The equation of state of the depleted Kondo model on a chain with triangles and four sites per cell

Spin-½ electrons move on an infinite one-dimensional lattice with sites A, B, C and D in each cell. Each site i of kind A also has a localized spin ½, labelled i′. Each cell's bonds, with the far end's cell offset in brackets, are of five types:
  α: A–C, C–A(1)
  β: A–D, D–A(1)
  γ: B–D
  δ: C–D
  ζ: C–C(1)
Coordination numbers are 4 for A and D, 1 for B, and 5 for C.

  H = −Σ_bonds t T_ij + Σ_sites J_K S_i·S_i′,

with T_ij = Σ_σ (c†_iσ c_jσ + h.c.), n_i = n_i↑ + n_i↓ and S_i the spin at i. Here t = 1; J_K = −8 on A; J_K = 0 on B, C and D. Let e(n) be the ground-state energy per site at n electrons per site. What do bounds on it prove about the chemical potential, the charge gap at n = 3/4 and phase separation?

Bounds are rounded outwards (lower ones down, upper ones up), and the lines' intercepts down. Percentages come from the printed numbers.

Lower bounds come from Anderson's argument. In a symmetry-averaged state equivalent terms have equal means, so one cell of H − μ Σ n_i has the same mean as any cluster operator h with the same total coefficient for each type of term. That mean is at least the lowest level of h over all particle numbers, or the sum of these if several clusters share h. The coefficients are optimized on the sites C0 D0 A1 C1 (I) and A0 B0 C0 D0 (II), and then on B0 C0 D0 A1 C1, there with T_ij and S_i·S_j allowed on further pairs, in 0.5 s a point. Sites are named by position, so B1 is site B of cell 1. Upper bounds are from matrix-product states of bond dimension up to 56. The gap between the two is given relative to the energy that the upper bound gains over uncorrelated sites, filled at random so as to minimize just the on-site terms.

At n = 3/4, with sites numbered from 1 as listed, the coefficients on four sites, at μ = −0.33, round to
  h on I = −0.43 T_13 − 1.48 T_34 − 1.18 T_23 − 0.73 T_12 − T_14 − 6.22 S_3·S_3′ + 0.24 n_3 − 0.14 n_1 + 0.5 n_4 − 0.24 n_2.
  h on II = −0.09 T_13 − 0.82 T_14 − T_24 − 0.27 T_34 − 1.78 S_1·S_1′ + 0.09 n_1 + 0.33 n_2 − 0.03 n_3 + 0.57 n_4.
With 0, 1, 2, … electrons the lowest levels are about 0.00, −3.01, −5.172, −5.169, −5.165, −5.11, −4.47, −2.39, 0.72 on I; 0.00, −1.12, −2.039, −2.040, −2.040, −2.034, −1.59, 0.12, 1.92 on II. The proved minima give e ≥ [−5.1721 − 2.0400 − 0.33 × 3]/4 ≥ −2.051. A separate certificate, not shown, has less rounded coefficients, and its own minima over all particle numbers give −2.050.

The table's other lower bounds, including all those on 5 sites, come from separate certificates that are not shown. Unless stated otherwise, what follows uses the better lower bound in each row. Each certificate holds at every density, as a line of slope μ below e(n).
n | lower bound, 4 sites | lower bound, 5 sites | upper bound | uncorrelated sites | gap | the better bound's line
1/8 | −0.621 | −0.621 | −0.576 | −0.250 | 14% | −0.001 − 4.965n
1/4 | −1.187 | −1.186 | −1.041 | −0.500 | 27% | −0.173 − 4.055n
1/2 | −1.926 | −1.814 | −1.514 | −0.500 | 30% | −1.453 − 0.722n
3/4 | −2.050 | −1.992 | −1.680 | −0.500 | 26% | −1.459 − 0.711n
1 | −2.079 | −2.043 | −1.756 | −0.500 | 23% | −2.24 + 0.197n
5/4 | −1.962 | −1.880 | −1.569 | −0.500 | 29% | −3.115 + 0.988n
3/2 | −1.512 | −1.505 | −1.272 | −0.500 | 30% | −5.11 + 2.403n
13/8 | −1.204 | −1.198 | −1.061 | −0.500 | 24% | −5.254 + 2.496n
7/4 | −0.891 | −0.885 | −0.773 | −0.500 | 41% | −5.297 + 2.521n
Exactly, e(0) = 0 and e(2) = 0.

Since e is convex, its slopes on either side of n lie between those of any chords to a lower and a higher density. The best chords give:
  n = 1/8: μ ≥ (−0.621 − 0)/0.125 ≥ −4.97 and μ ≤ (−1.041 + 0.621)/0.125 ≤ −3.36
  n = 1/4: μ ≥ (−1.186 − 0)/0.25 ≥ −4.75 and μ ≤ (−1.514 + 1.186)/0.25 ≤ −1.31
  n = 1/2: μ ≥ (−1.814 + 1.041)/0.25 ≥ −3.10 and μ ≤ (−1.756 + 1.814)/0.5 ≤ 0.12
  n = 3/4: μ ≥ (−1.992 + 1.041)/0.5 ≥ −1.91 and μ ≤ (−1.569 + 1.992)/0.5 ≤ 0.85
  n = 1: μ ≥ (−2.043 + 1.514)/0.5 ≥ −1.06 and μ ≤ (−1.272 + 2.043)/0.5 ≤ 1.55
  n = 5/4: μ ≥ (−1.880 + 1.680)/0.5 ≥ −0.40 and μ ≤ (−1.061 + 1.880)/0.375 ≤ 2.19
  n = 3/2: μ ≥ (−1.505 + 1.756)/0.5 ≥ 0.50 and μ ≤ (−0.773 + 1.505)/0.25 ≤ 2.93
  n = 13/8: μ ≥ (−1.198 + 1.569)/0.375 ≥ 0.98 and μ ≤ (0 + 1.198)/0.375 ≤ 3.20
  n = 7/4: μ ≥ (−0.885 + 1.272)/0.25 ≥ 1.54 and μ ≤ (0 + 0.885)/0.25 ≤ 3.54
The charge gap at n = 3/4, the jump of the slope, is at most 0.85 + 1.91 = 2.76. Chords cannot show that it is positive.

If two densities coexist, e is linear between them. That rules out these pairs, and any that enclose them:
  1/8 and 1/2: mixed with weights 2/3 and 1/3, they have energy at least −1.019, but e(1/4) ≤ −1.041;
  1/4 and 1: mixed with weights 2/3 and 1/3, they have energy at least −1.472, but e(1/2) ≤ −1.514;
  1/2 and 3/2: mixed with weights 1/2 and 1/2, they have energy at least −1.660, but e(1) ≤ −1.756;
  3/4 and 13/8: mixed with weights 3/7 and 4/7, they have energy at least −1.539, but e(5/4) ≤ −1.569;
  1 and 7/4: mixed with weights 1/3 and 2/3, they have energy at least −1.271, but e(3/2) ≤ −1.272;
  3/2 and 2: mixed with weights 1/2 and 1/2, they have energy at least −0.753, but e(7/4) ≤ −0.773.

At a given μ the density minimizes e − μn. A line a + sn and a trial value Φ of e − μn then require a + (s − μ)n ≤ Φ.
  At μ = −3.5 the state with n = 1/4 reaches −0.166, so n ≥ (−0.166 + 0.001)/(−4.965 + 3.5) ≥ 0.11 and n ≤ (−0.166 + 1.453)/(−0.722 + 3.5) ≤ 0.47.
  At μ = −2 the state with n = 1/4 reaches −0.541, so n ≥ (−0.541 + 0.001)/(−4.965 + 2) ≥ 0.18 and n ≤ (−0.541 + 1.459)/(−0.711 + 2) ≤ 0.72.
  At μ = −0.5 the state with n = 3/4 reaches −1.305, so n ≥ (−1.305 + 0.173)/(−4.055 + 0.5) ≥ 0.31 and n ≤ (−1.305 + 3.115)/(0.988 + 0.5) ≤ 1.22.
  At μ = 1 the state with n = 5/4 reaches −2.819, so n ≥ (−2.819 + 1.459)/(−0.711 − 1) ≥ 0.79 and n ≤ (−2.819 + 5.254)/(2.496 − 1) ≤ 1.63.